Weighted cluster bounds for the Hubbard model on the star lattice at n = 1

Spin-½ electrons move on an infinite two-dimensional lattice with sites A, B, C, D, E and F in each cell. Each cell's bonds, with the far end's cell offset in brackets, are of two types:
  α (in triangles): A–B, A–C, B–C, D–E, D–F, E–F
  β (between triangles): A–D, E–B(1,0), F–C(0,1)
Each site has three bonds.

  H = −Σ_bonds t T_ij + Σ_sites U d_i,

with T_ij = Σ_σ (c†_iσ c_jσ + h.c.), n_i = n_i↑ + n_i↓ and d_i = n_i↑ n_i↓. Here t = 1 and U = 12. There is n = 1 electron per site, and e is the ground-state energy per site. How well do clusters of 2 to 8 sites, and stars, bound e from below?

Bounds are rounded outwards (lower ones down, upper ones up), and levels are rounded down unless marked “about”. Unless stated otherwise, gaps and percentages come from the printed numbers.

Single bonds. Sharing each site's terms equally among its bonds writes H − μ Σ n_i, with μ = 1, as a sum of two-site operators h.
  α, 6 per cell: h = −T_12 + 4(d_1 + d_2) − (1/3)(n_1 + n_2). Its covalent and even ionic singlets form [[−2/3, −2], [−2, 10/3]]. With N = 0 to 4 electrons the lowest levels are 0, −4/3, 4/3 − 2√2 ≥ −1.4951, 2 and 20/3.
  β, 3 per cell: the same h as α.
A cell has ⟨Σ n_i⟩ = 6, so e ≥ [6 × (−1.4951) + 3 × (−1.4951) + 1 × 6]/6 ≥ −1.2427.

Stars. Give each site its own terms, with μ = 6, and half of each of its bonds. Its neighbours then enter through a single orbital 2, with hopping ½√(Σt²).
  Σt² = 3 × 1², so h = −√0.75 T_12 + 12 d_1 − 6 n_1, with lowest levels 0, −3 − 0.5√39 ≥ −6.1225, −3 − 2√3 ≥ −6.4642, −3 − 0.5√39 ≥ −6.1225 and 0 for N = 0 to 4.
So e ≥ [6 × (−6.4642) + 6 × 6]/6 = −0.4642.

Upper bounds come from trial states. Uncorrelated sites, filled at random so as to minimize just the on-site terms, have energy 0. A Hartree–Fock state (local spins up to 0.48, hardly any net spin) gives e ≤ −0.2065. Separate strips holding 17/18 of the bonds, in matrix-product states of bond dimension 120, give e ≤ −0.2549. A gap is the distance from a lower bound to −0.2549, relative to the energy 0.2549 gained over the uncorrelated sites.

Anderson's clusters. Averaging a ground state over the lattice's symmetries keeps its energy and gives equivalent terms equal means. All sites are equivalent. So if a cluster operator h has the same total coefficient, for each type of term, as one cell of H − μ Σ n_i, then 6e − 6μ = ⟨h⟩, which is at least the lowest level λ of h over all sectors of particle number and Sᶻ. Each bound has its own best μ, and a cluster's means refer to a mixture of the lowest states of h with the right density. The table gives the lower bound on e when each total is shared equally, and when the shares are optimized. Sites are named by position, so B10 is site B of cell (1,0).
row | sites | shape | bonds | largest sector | equal weights | optimized | gap | seconds
(a) | A00 B00 D00 | path | 1α 1β | 9 | −0.9009 | −0.6950 | 173% | 0.1
(b) | A00 B00 C00 D00 | triangle, one dangling site | 3α 1β | 36 | −0.5181 | −0.3545 | 39% | 0.1
(c) | A00 D00 E00 F00 C01 | triangle, two dangling sites | 3α 2β | 100 | −0.4183 | −0.3232 | 27% | 0.2
(d) | A00 B00 C00 D00 E00 F00 | two triangles | 6α 1β | 400 | −0.5775 | −0.3200 | 26% | 0.5
(e) | A00 D00 E00 F00 C01 B10 | triangle, three dangling sites | 3α 3β | 400 | −0.4265 | −0.3036 | 19% | 0.3
(f) | A00 B00 C00 D00 E00 F00 C01 | two triangles, one dangling site | 6α 2β | 1225 | −0.4260 | −0.3022 | 19% | 2
(g) | A00 B00 C00 D00 E00 F00 C01 B10 | two triangles, two dangling sites | 6α 3β | 4900 | −0.3919 | −0.2914 | 14% | 8
With equal weights (d), (e) and (f) each lose to some smaller cluster. Optimized, (b) with 4 sites beats every equal-weight row. At equal size, optimized (e) beats (d) despite having fewer bonds.

Number the sites as listed, from 1. Row (a) has bonds α 12, β 13. Its optimized weights, at μ = 6, round to
  h = −6 T_12 − 3 T_13 + 55.97 d_1 + 16.23 d_2 − 0.2 d_3 − 27.99 n_1 − 8.11 n_2 + 0.1 n_3.
With 0, 1, 2, … electrons the lowest levels are about 0.00, −29.94, −40.171, −40.170, −40.171, −29.93, 0.00. The proved minimum gives e ≥ [−40.1711 + 6 × 6]/6 ≥ −0.6952. A separate certificate, not shown, has less rounded coefficients, and its own minimum over all particle numbers gives −0.6950.

Row (d) has bonds α 12 13 23 45 46 56, β 14. Its optimized weights, at μ = 6.51, round to
  h = −5.34(T_12 + T_13 + T_45 + T_46)/4 − 0.66(T_23 + T_56)/2 − 3 T_14 + 64.27(d_1 + d_4)/2 + 7.73(d_2 + d_3 + d_5 + d_6)/4 − 32.62(n_1 + n_4)/2 − 6.44(n_2 + n_3 + n_5 + n_6)/4.
The levels are about 0.00, −19.51, −34.21, −36.45, −38.69, −39.81, −40.982, −40.86, −40.60, −39.96, −39.31, −25.13, −6.12. The proved minimum gives e ≥ [−40.9817 + 6.51 × 6]/6 ≥ −0.3203. A separate certificate with less rounded coefficients gives −0.3200.

Row (e) has bonds α 23 24 34, β 12 36 45. Its optimized weights, at μ = 6.28, round to
  h = −6(T_23 + T_24 + T_34)/3 − 3(T_12 + T_36 + T_45)/3 + 2.19(d_1 + d_5 + d_6)/3 + 69.81(d_2 + d_3 + d_4)/3 − 1.63(n_1 + n_5 + n_6)/3 − 36.05(n_2 + n_3 + n_4)/3.
The levels are about 0.00, −16.08, −29.31, −37.34, −38.17, −38.83, −39.501, −39.29, −39.02, −38.41, −30.02, −16.69, −3.36. The proved minimum gives e ≥ [−39.5015 + 6.28 × 6]/6 ≥ −0.3036.

Row (g) has bonds α 12 13 23 45 46 56, β 14 58 67. In its certificate, at μ = 5.96, h is the sum over rows of the coefficient times the average of the operators.
operators | equal share | mean at equal shares (uncertified) | optimized coefficient, rounded
T_ij on α bonds, total −6:
  T_12, T_13 | 1/3 | 0.22 | −1.14
  T_23 | 1/6 | 0.81 | −0.09
  T_45, T_46 | 1/3 | 0.33 | −3.51
  T_56 | 1/6 | 0.33 | −1.26
T_ij on β bonds, total −3:
  T_14 | 1/3 | 0.76 | −1.84
  T_58, T_67 | 2/3 | 0.76 | −1.16
d_i, total 72:
  d_1 | 1/8 | 0.04 | 13.67
  d_2, d_3 | 1/4 | 0.02 | 1.12
  d_4 | 1/8 | 0.04 | 27.88
  d_5, d_6 | 1/4 | 0.04 | 28.84
  d_7, d_8 | 1/4 | 0.02 | 0.49
n_i, total −35.76:
  n_1 | 1/8 | 1.01 | −6.63
  n_2, n_3 | 1/4 | 0.99 | −0.57
  n_4 | 1/8 | 1.00 | −13.83
  n_5, n_6 | 1/4 | 1.00 | −14.59
  n_7, n_8 | 1/4 | 1.00 | −0.14
The levels are about 0.00, −15.16, −24.57, −31.21, −36.61, −37.02, −37.23, −37.39, −37.510, −37.32, −37.04, −36.77, −36.41, −30.69, −23.08, −14.66, 0.48. The proved minimum gives e ≥ [−37.5098 + 5.96 × 6]/6 ≥ −0.2917. A separate certificate with less rounded coefficients gives −0.2914. Equal weights let ⟨T_23⟩ exceed ⟨T_12⟩ by 0.59, and the optimum brings both to about 0.31.

Reweighting (g) gains 0.1005, or 73% of its gap at equal weights. By the unrounded bounds of separate runs, reweighting only T_ij gives 17% of that gain, only d_i gives 6% and only n_i gives 3%. Reweighting all but T_ij gives 28%, all but d_i gives 17% and all but n_i gives 38%.

The gap 0.0365 of (g) splits among the terms of H by the difference of their uncertified means:
term | coefficient per site | mean in the bound | in the best trial state | part of the gap
T_ij on α bonds | −1 | 0.3068 | 0.2886 | 0.0182
T_ij on β bonds | −0.5 | 0.5530 | 0.4209 | 0.0661
d_i | 12 | 0.0243 | 0.0203 | −0.0480
These approximate parts add up to 0.0363.

Result: −0.2914 ≤ e ≤ −0.2549, a gap of 14%. The lower bound comes from the separate certificate for row (g). The best mean-field energy found, −0.2065, is too high by 0.0484 to 0.0849.